The total spin of the ground state of a Heisenberg magnet on a Möbius ladder of four rungs

Site i has spin sᵢ and spin vector Sᵢ (ħ = 1). How large can the total spin of a ground state be, and how much does a larger spin cost?
  (a) H = S₁·S₂ + S₁·S₅ + S₁·S₈ + S₂·S₃ + S₂·S₆ + S₃·S₄ + S₃·S₇ + S₄·S₅ + S₄·S₈ + S₅·S₆ + S₆·S₇ + S₇·S₈, with all spins 1/2
  (b) H = 2S₁·S₂ + 3S₁·S₅ + 2S₁·S₈ + 2S₂·S₃ + 3S₂·S₆ + 2S₃·S₄ + 3S₃·S₇ + 2S₄·S₅ + 3S₄·S₈ + 2S₅·S₆ + 2S₆·S₇ + 2S₇·S₈, with all spins 1/2

Bounds are rounded outwards (lower ones down, upper ones up). Percentages come from the rounded numbers as printed.

(a) First take a + b + c + d, where a = (1,2)(3,7)(4,8)(5,6), b = (1,5)(2,3)(4,8)(6,7), c = (1,5)(2,6)(3,4)(7,8), d = (1,8)(2,6)(3,7)(4,5) are products of singlets (↑↓ − ↓↑)/√2. Between two of them, Sᵢ·Sⱼ is −3/4 or 3/4 times the overlap if their bonds link i to j in an odd or even number of steps, and otherwise 0. So
  ⟨a|H|a⟩ = (3/4)(−1 − 1 − 1 − 1) = −3
  ⟨a|b⟩ = 1/4, ⟨a|H|b⟩ = (3/16)(−1 − 1 − 1 − 1 − 1 − 1 − 1 − 1) = −3/2
  ⟨a|c⟩ = 1/4, ⟨a|H|c⟩ = (3/16)(−1 − 1 − 1 − 1 − 1 − 1 − 1 − 1) = −3/2
  ⟨a|d⟩ = 1/4, ⟨a|H|d⟩ = (3/16)(−1 − 1 − 1 − 1 − 1 − 1 − 1 − 1) = −3/2
  ⟨b|H|b⟩ = (3/4)(−1 − 1 − 1 − 1) = −3
  ⟨b|c⟩ = 1/4, ⟨b|H|c⟩ = (3/16)(−1 − 1 − 1 − 1 − 1 − 1 − 1 − 1) = −3/2
  ⟨b|d⟩ = 1/4, ⟨b|H|d⟩ = (3/16)(−1 − 1 − 1 − 1 − 1 − 1 − 1 − 1) = −3/2
  ⟨c|H|c⟩ = (3/4)(−1 − 1 − 1 − 1) = −3
  ⟨c|d⟩ = 1/4, ⟨c|H|d⟩ = (3/16)(−1 − 1 − 1 − 1 − 1 − 1 − 1 − 1) = −3/2
  ⟨d|H|d⟩ = (3/4)(−1 − 1 − 1 − 1) = −3
and ⟨H⟩ = [−3 + 2·(−3/2) + 2·(−3/2) + 2·(−3/2) − 3 + 2·(−3/2) + 2·(−3/2) − 3 + 2·(−3/2) − 3]/[1 + 2·(1/4) + 2·(1/4) + 2·(1/4) + 1 + 2·(1/4) + 2·(1/4) + 1 + 2·(1/4) + 1] = −30/7 ≤ −4.2857.

Two groups of sites whose spins add up to p and q have, at total spin S, a scalar product of at least [S(S+1) − p(p+1) − q(q+1)]/2. When a block's field μ equals one of its allowed values of S, S(S+1)/2 − μS is least there. A multiplet of spin 2 or more has a member with Σᵢ Sᵢᶻ ≥ 2. On it, write H as the sum of the left sides in
  S₁·S₈ − (S₁ + S₈)ᶻ ≥ (2 − 2·(3/4))/2 − 1 = −3/4
  S₂·S₃ − (S₂ + S₃)ᶻ ≥ −3/4
  S₄·S₅ − (S₄ + S₅)ᶻ ≥ −3/4
  S₆·S₇ − (S₆ + S₇)ᶻ ≥ −3/4
  (S₁ + S₆)·(S₂ + S₅) − (S₁ + S₂ + S₅ + S₆)ᶻ ≥ (2 − 2·2)/2 − 1 = −2
  (S₃ + S₈)·(S₄ + S₇) − (S₃ + S₄ + S₇ + S₈)ᶻ ≥ −2
  2Σᵢ Sᵢᶻ ≥ 4
The shared terms add up: −1 − 1 + 2 = 0 for S₁ᶻ, S₈ᶻ, S₂ᶻ, S₃ᶻ, S₄ᶻ, S₅ᶻ, S₆ᶻ, S₇ᶻ. So its energy is at least −3.

Every ground state therefore has spin at most 1, and reaching spin 2 costs at least −3 + 30/7 = 9/7 ≥ 1.2857. Numerically (uncertified) the two energies are −4.388 and −1.910, so that is 52% of the true cost.

(b) First take 2a + 3b + 2c + 2d, where a = (1,2)(3,7)(4,8)(5,6), b = (1,5)(2,6)(3,7)(4,8), c = (1,5)(2,3)(4,8)(6,7), d = (1,5)(2,6)(3,4)(7,8). So
  ⟨a|H|a⟩ = (3/4)(−2 − 3 − 3 − 2) = −15/2
  ⟨a|b⟩ = 1/2, ⟨a|H|b⟩ = (3/8)(−2 − 3 − 3 − 3 − 3 − 2) = −6
  ⟨a|c⟩ = 1/4, ⟨a|H|c⟩ = (3/16)(−2 − 3 − 2 − 3 − 3 − 3 − 2 − 2) = −15/4
  ⟨a|d⟩ = 1/4, ⟨a|H|d⟩ = (3/16)(−2 − 3 − 3 − 2 − 3 − 3 − 2 − 2) = −15/4
  ⟨b|H|b⟩ = (3/4)(−3 − 3 − 3 − 3) = −9
  ⟨b|c⟩ = 1/2, ⟨b|H|c⟩ = (3/8)(−3 − 2 − 3 − 3 − 3 − 2) = −6
  ⟨b|d⟩ = 1/2, ⟨b|H|d⟩ = (3/8)(−3 − 3 − 2 − 3 − 3 − 2) = −6
  ⟨c|H|c⟩ = (3/4)(−3 − 2 − 3 − 2) = −15/2
  ⟨c|d⟩ = 1/4, ⟨c|H|d⟩ = (3/16)(−3 − 2 − 3 − 2 − 3 − 3 − 2 − 2) = −15/4
  ⟨d|H|d⟩ = (3/4)(−3 − 3 − 2 − 2) = −15/2
and ⟨H⟩ = [4·(−15/2) + 12·(−6) + 8·(−15/4) + 8·(−15/4) + 9·(−9) + 12·(−6) + 12·(−6) + 4·(−15/2) + 8·(−15/4) + 4·(−15/2)]/[4 + 12·(1/2) + 8·(1/4) + 8·(1/4) + 9 + 12·(1/2) + 12·(1/2) + 4 + 8·(1/4) + 4] = −53/5 = −10.6.

A multiplet of spin 2 or more has a member with Σᵢ Sᵢᶻ ≥ 2. On it, write H as the sum of the left sides in
  S₁·S₈ − (S₁ + S₈)ᶻ ≥ −3/4
  S₂·S₃ − (S₂ + S₃)ᶻ ≥ −3/4
  S₄·S₅ − (S₄ + S₅)ᶻ ≥ −3/4
  S₆·S₇ − (S₆ + S₇)ᶻ ≥ −3/4
  2[(S₁ + S₆)·(S₂ + S₅) − (S₁ + S₂ + S₅ + S₆)ᶻ] ≥ 2[(2 − 2·2)/2 − 1] = −4
  (S₁ + S₄)·(S₅ + S₈) − (S₁ + S₄ + S₅ + S₈)ᶻ ≥ −2
  (S₂ + S₇)·(S₃ + S₆) − (S₂ + S₃ + S₆ + S₇)ᶻ ≥ −2
  2[(S₃ + S₈)·(S₄ + S₇) − (S₃ + S₄ + S₇ + S₈)ᶻ] ≥ −4
  4Σᵢ Sᵢᶻ ≥ 8
Here 1 + 1 = 2 for S₁·S₈, S₂·S₃, S₄·S₅, S₆·S₇; −1 − 2 − 1 + 4 = 0 for S₁ᶻ, S₂ᶻ, S₅ᶻ, S₆ᶻ; −1 − 1 − 2 + 4 = 0 for S₈ᶻ, S₃ᶻ, S₄ᶻ, S₇ᶻ; 2 + 1 = 3 for S₁·S₅, S₂·S₆; 1 + 2 = 3 for S₄·S₈, S₃·S₇. So its energy is at least −7.

Every ground state therefore has spin at most 1, and reaching spin 2 costs at least −7 + 53/5 = 18/5 = 3.6. Numerically the two energies are −11.085 and −4.742, so that is 57% of the true cost.